A donor with three different masses

The masses along x, y and z are 1, 5/3 and 2.5. In effective atomic units H = ½p_x² + 0.3p_y² + 0.2p_z² − 1/r. Enclose E, the lowest level with even parity under x → −x, odd parity under y → −y and odd parity under z → −z, in the 3D continuum.

Bounds are rounded outwards (lower ones down, upper ones up). Gaps and percentages come from the printed numbers.

Lowering every inverse mass to 0.4 leaves a Coulomb level with n = 3, so E ≥ −1/(2·0.4·3²) ≥ −0.1389. The kinetic energy contains 0.2(p_x² + p_y² + p_z²) and 0.1(p_x² + p_y²). Each can take part of the charge, as a Coulomb problem in 3 and 2 dimensions with n ≥ 3 and 3/2. Shares in the ratio 3.6 : 0.45 give E ≥ −1/8.1 ≥ −0.1235. From above, the trial function r² e^(−λr) with nℓ, abs(m) = 3d, 1 has ⟨H⟩ = (2/7)λ² − (1/3)λ, and λ = 0.58 gives E ≤ −0.0972.

To prove E ≥ ε, show that H − ε has no negative eigenvalue. For a share t of the kinetic energy, write H − ε = [t(p² + λ²)/2 − 1/r] + W. The bracket is diagonal in the Sturmians, which are Coulomb functions with the common exponent λ and ⟨1/r⟩ = 1. Its entries are tλn − 1, with n = radial nodes + ℓ + 1, so only the first few are negative. W is a sum of squares ‖Xψ‖². Projecting each Xψ on a few Sturmians can only lower it, and leaves a finite matrix (Bazley–Fox).

Take t = 0.4, λ = 0.72 and ε = −0.1037, so that W = 0.3p_x² + 0.1p_y² + 0.00002. Drop the last term, which is positive. Let c₁ to c₈ be ψ's coefficients on (nℓ, abs(m)) = (3d, 1), (4d, 1), (5d, 1), (5g, 3), (5g, 1), (6d, 1), (6g, 3), (6g, 1). The bracket is nonnegative on all others, and on these it gives
  −0.136c₁² + 0.152c₂² + 0.44c₃² + 0.44c₄² + 0.44c₅² + 0.728c₆² + 0.728c₇² + 0.728c₈².
Projected on n ≤ 5, the term in p_x² adds
  0.09000(c₁ + (2√6/15)c₂ − (√21/21)c₃ − √2 c₄ + (√14/7)c₅ − (√14/35)c₆ − (√5/5)c₇ + (√35/35)c₈)²
  + 0.08640(c₂ − (√21/14)c₆ − (√30/4)c₇ + (√210/28)c₈)².
The term in p_y² adds
  0.09120(c₁ + (17√6/114)c₂ − 0.1149c₃ + (25√2/76)c₄ + 0.5275c₅ − (2√14/133)c₆ + (5√5/76)c₇ + 0.1668c₈)²
  + 0.09663(c₂ + (9√14/119)c₃ − (√3/102)c₄ − (√21/238)c₅ − (4√21/119)c₆ + (5√30/68)c₇ + 0.4567c₈)²
  + 0.06534(c₃ − (√42/108)c₄ − (√6/36)c₅ + (√6/4)c₆ − (√105/54)c₇ − (√15/18)c₈)²
  + 0.04000(c₄ + (√10/10)c₇)²
  + 0.04000(c₅ + (√10/10)c₈)²
  + 0.03600(c₆)²
  + 0.03600(c₇)²
  + 0.03600(c₈)².
The sum has the diagonal 0.0452, 0.357, 0.519, 0.680, 0.531, 0.801, 0.968, 0.819. Eliminating c₈ down to c₁ gives the pivots 0.819, 0.965, 0.799, 0.530, 0.670, 0.516, 0.333, 0.0093. With no negative pivots, E ≥ −0.1037.

Now every square is projected on n ≤ N + 1 and ℓ ≤ max ℓ + 1. The upper bound is Rayleigh–Ritz's on n ≤ N, with its own λ, and both are checked in interval arithmetic.
N | max ℓ | functions | λ | t | lower | upper | gap/binding | seconds, given λ
3 | 2 | 1 | 0.75 | 0.36 | −0.1027 | −0.0971 | 0.056 | 0.04
4 | 3 | 2 | 0.7 | 0.39 | −0.1021 | −0.0972 | 0.049 | 0.04
5 | 4 | 5 | 0.85 | 0.27 | −0.10059 | −0.10025 | 0.0034 | 0.04
7 | 6 | 14 | 0.85 | 0.27 | −0.100438 | −0.100403 | 3.5e-4 | 0.05
9 | 8 | 30 | 1 | 0.2 | −0.1004206 | −0.10041822 | 2.4e-5 | 0.05
12 | 11 | 70 | 1 | 0.2 | −0.10041922 | −0.10041885 | 3.7e-6 | 0.06
16 | 12 | 154 | 1.2 | 0.13 | −0.100418958 | −0.100418938 | 2.0e-7 | 0.1
The binding energy obeys 0.100418938 ≤ −E ≤ 0.100418958, and relative gaps use its lower end. The earlier lower bounds fall short of the best upper one by 38% (heaviest mass), 23% (split charge) and 3.3% (the worked projection).

At N = 9 and ε = −0.1004206, W = 0.4p_x² + 0.2p_y² + 0.1p_z² + 0.0004206. Without the term in p_x², the bound is −0.126; without p_y², the bound is −0.155; without p_z², the bound is −0.128.

Keeping only the lowest angular momenta, at N = 9 and the same λ, with t searched afresh:
max ℓ | its weight in ψ at N = 16 (uncertified) | lower | upper
2 | 0.9706 | −0.1039 | −0.0972
4 | 0.0286 | −0.100512 | −0.10028
6 | 7.3e-4 | −0.1004231 | −0.1004138

The best Ritz function's moments (uncertified), with the first trial's in brackets, are ⟨1/r⟩ ≈ 0.201 (0.193), ⟨x²⟩ ≈ 8.07 (5.95), ⟨y²⟩ ≈ 17.4 (17.8), ⟨z²⟩ ≈ 13.4 (17.8), ⟨p_x²⟩ ≈ 0.0361 (0.0481), ⟨p_y²⟩ ≈ 0.148 (0.144) and ⟨p_z²⟩ ≈ 0.189 (0.144).

Varying the mass along z:
mass along z | binding at least | at most
0.75 | 0.05950 | 0.05951
1.75 | 0.08725 | 0.08726
2.5 | 0.10041 | 0.10042
3.5 | 0.11341 | 0.11342

The sector's lowest level of H + gp_z² is concave in g, and its slope is the mean ⟨p_z²⟩. So the chords between lower bounds at ±g and E ≤ −0.100418938 enclose that mean.
g | lower at g | lower at −g | mean ≥ | ≤
0.06 | −0.090664494 | −0.114209679 | 0.162 | 0.230
0.006 | −0.099301548 | −0.101574925 | 0.1862 | 0.1927
0.0006 | −0.100305520 | −0.100532781 | 0.18903 | 0.18974